Which of these steps are valid? Checking proposed lower bounds for the ¹P° energy of Ti¹⁴⁺

In Ti¹⁴⁺, N = 8 electrons move around a fixed nucleus of charge Z = 22. In atomic units their nonrelativistic Hamiltonian is H = Σ h_i + Σ 1/r_ij, with h = −½∇² − Z/r and the second sum over the 28 pairs. We bound E, the lowest energy with total spin S = 0, orbital angular momentum L = 1 and odd parity, in the continuum and not just in a basis set. H conserves those and the z components of S and L, so we fix them all. States and levels of H always mean those of this sector. Working is shown rounded, but the final bounds have been verified in interval arithmetic from the exact integrals. Bounds on E are rounded outwards, and other bounds may be too. Some working uses unrounded values, so its last digits may not match, and a number printed as zero may only be small.

Shells and pairs
The levels of h are −Z²/2n², which is −242 for the K shell (1s) and −60.5 for the L shell (2s and 2p). Call everything orthogonal to them external, or X. There h ≥ −Z²/18 = −26.9. The lowest occupation of the shells is K²L⁶, with a one-electron energy of −(7/4)Z² = −847. Its only ¹P° term comes from the configuration 1s² 2s 2p⁵. Call it Φ. Here are the hydrogenic pair states, with the mean number of pairs that Φ has in each.
pair | number | ⟨r₁₂⟩ | ⟨1/r₁₂⟩
1s² ¹S | 1 | 0.09943 | 13.75
1s2s ¹S | 1/2 | 0.2805 | 5.100
1s2s ³S | 3/2 | 0.2846 | 4.134
1s2p ¹P° | 5/2 | 0.2322 | 5.717
1s2p ³P° | 15/2 | 0.2446 | 4.966
2s² ¹S | 0 | 0.3848 | 3.309
2s2p ¹P° | 2 | 0.3058 | 4.211
2s2p ³P° | 3 | 0.4048 | 2.922
2p² ¹S | 2/3 | 0.3105 | 4.770
2p² ³P | 6 | 0.3281 | 3.609
2p² ¹D | 10/3 | 0.3211 | 4.073
The pairs 2s² ¹S and 2p² ¹S have the same symmetry. The element between them is 0.08580 for r₁₂.

The upper bound
Summed over the pairs, the repulsion is 13.75 + (1/2)·5.100 + (3/2)·4.134 + (5/2)·5.717 + (15/2)·4.966 + 2·4.211 + 3·2.922 + (2/3)·4.770 + 6·3.609 + (10/3)·4.073 = 129.6, so the hydrogenic state has the energy −717.4. With Z − q in place of Z in its orbitals, it has −(7/4)(Z² − q²) + 5.893(Z − q). That is least at q = 1.68, and gives E ≤ −722.3. Hydrogenic orbitals with the separate charges 21.6 for 1s, 20 for 2s and 18.6 for 2p, made orthogonal in order of n, give E ≤ −725.4.

A valid lower bound to start from
Bazley's inequality says that 1/r₁₂ ≥ Π(Π r₁₂ Π)⁻¹Π for any projector Π on pair states. For each pair we may choose Π according to where the other electrons are, since that commutes with everything that acts on the pair. Take Π to project on the KK, KL or LL pair states, whichever makes the number of K electrons 2. The resulting Hamiltonian conserves the occupation of the shells. With two K electrons, each pair within the K and L shells keeps a repulsion of 1/⟨r₁₂⟩. The exception is 2s² ¹S with 2p² ¹S, whose 2 × 2 matrix has to be inverted. That gives them 2.770 and 3.432, with −0.7652 between them. All other pairs keep nothing.

Φ keeps a repulsion of 10.06 + (1/2)·3.565 + (3/2)·3.513 + (5/2)·4.307 + (15/2)·4.088 + 2·3.271 + 3·2.470 + (2/3)·3.432 + 6·3.048 + (10/3)·3.114 = 103.4, which gives an energy of −743.6. Each other occupation that occurs in the sector has a floor under its energy.
occupation | one-electron energy ≥ | lowest term | repulsion kept | floor
K²L⁵X | −813.4 | 1s² 2s² 2p³ ²D° | 77.1 | −736.3
K²L⁴X² | −779.8 | 1s² 2s² 2p² with 1s² 2p⁴ ³P | 57.2 | −722.6
Of the remaining occupations that symmetry doesn't rule out, K²L³X³ has the lowest floor, −705.7.
So −743.6 ≤ E ≤ −725.4. Here, as exercises, are some proposals for other steps that a proof might take. We set them knowing the answers, and any of them may be wrong on purpose. An operator inequality has to hold in every state, so one test function can refute it, but only an argument can confirm it.

Proposal 1
Use the screened 2p orbitals of charge 18.6, with projector p, in place of the hydrogenic ones. For l = 1, bound the one-electron operator by h ≥ −61.86p − 44(1 − p).
Check: In the screened orbital itself ⟨h⟩ = −59.05, so no harm shows there. But h couples it to other orbitals. Its squared overlap with the true 2p is [4·18.6·22/40.6²]⁵ = 0.9654. In the true orbital the left side is −60.50, and the right side is −61.86·0.9654 − 44·0.0346 = −61.24. To find a valid coefficient, note that h + 44 has one negative level with l = 1, and that the next level of h is −26.89. So the mean of its inverse in the screened orbital is at most G = −0.9654/16.50 + 0.0346/17.11 = −0.05649. Since that is negative, h + 44 ≥ p/G. Any coefficient of p up to −44 + 1/G = −61.71 is therefore valid, and so is the step.

Proposal 2
Let the pair state ψ = 2s2p ³P° keep more, at the price of an attraction in every other pair state: 1/r₁₂ ≥ 2.54|ψ⟩⟨ψ| − κ(1 − |ψ⟩⟨ψ|), with κ = 2.
Check: This gives up 2.922 − 2.54 = 0.382 in ψ. Test it on f = [1 + c(r₁₂ − ⟨r₁₂⟩)]ψ, which keeps the electrons further apart and has ⟨ψ|f⟩ = 1. With u = ⟨r₁₂⟩⟨1/r₁₂⟩ − 1 = 0.183, its repulsion is ⟨1/r₁₂⟩ − 2cu + c²u⟨r₁₂⟩, and its weight outside ψ is c² times the variance of r₁₂, which is 0.0221. At the worst c, 1.55, we find that ψ must give up at least 0.183²/(0.183·0.405 + 2·0.0221) = 0.283. The step passes that test, but a test is no proof. For a sufficient condition, the Schur complement shows that it is enough to give up 1/(1/Δ + κ/σ²), where Δ = ⟨1/r₁₂⟩ − 1/⟨r₁₂⟩ = 0.452 and σ² = 2.41 is the variance of 1/r₁₂. That comes to 0.329, so the step is valid.

Proposal 3
By the Pauli principle, the pair state 2p² ¹S holds at most 4/3 pairs.
Check: Φ has 2/3. But pairs aren't fermions. That state is an equal sum over three pairs of spin orbitals, and each of those acts as a quasi-spin ½, up if it is full and down if it is empty. The number of pairs in the state is S₊S₋/3 = (S + M)(S − M + 1)/3. The most is at S = 3/2 and M = 1/2, which is 2p⁴ ¹S, with 2·2/3 = 4/3. So the step is valid.

Proposal 4
Keep part of the repulsion in all the other pair states too. With ψ = 1s² ¹S, V = 1/r₁₂ and Q = 1 − |ψ⟩⟨ψ|, use V ≥ 10.1|ψ⟩⟨ψ| + 0.2QVQ.
Check: Bazley's loss Δ = 13.75 − 1/0.09943 = 3.69 is a Schur complement: it is what the coupling QVψ costs when all of QVQ is there to resist it. With only 0.8 of QVQ left, the cost is Δ/0.8 = 4.62, and it is reached by f = [1 + c(r₁₂ − ⟨r₁₂⟩)]ψ with c = 1/(0.8⟨r₁₂⟩) = 12.6. So ψ can keep up to 9.134, and the step is false.

Proposal 5
Turn a pair term into a one-electron term. If there are n 2p electrons, the number of pairs among them is at least 3.5n − 8.
Check: There are n(n − 1)/2 pairs. In Φ that is 10, against 9.5. Completing the square for any real n would need the constant 4²/2 = 8. But n is a whole number, and 3.5n − n(n − 1)/2 is then at most 8, which it reaches at n = 4. So the step is valid.

Proposal 6
Carry our bound over to the same term of Cu²¹⁺ by scaling, which gives −743.6·(29/22)² = −1292.1.
Check: With lengths in units of 1/Z, H/Z² is a fixed one-electron operator plus 1/Z times the repulsion. So E/Z² can only fall as Z rises, and a lower bound on it carries over to smaller charges only. A trial state for Cu²¹⁺, with the charges 28.6 for 1s, 27 for 2s and 25.6 for 2p, made orthogonal in order of n, has the energy −1308.9. So the step is false.

Proposal 7
Give both ψ = 2p² ¹D and the excited pair ψ′ = 2p3p ¹D some repulsion, with 1/r₁₂ ≥ 2.45|ψ⟩⟨ψ| + 1.4|ψ′⟩⟨ψ′|.
Check: The mean distances are 0.3211 and 0.6043, whose inverses are 3.11 and 1.65, so each term would be valid alone. But the two states have the same symmetry, and r₁₂ has an element of size 0.0872 between them. The sum is valid exactly if the 2 × 2 matrix of r₁₂ is at most diag(1/2.45, 1/1.4). The diagonal margins are 0.0871 and 0.110, and their geometric mean, 0.0979, has to be at least that element. So the step is valid. The second coefficient could go up to 1.44.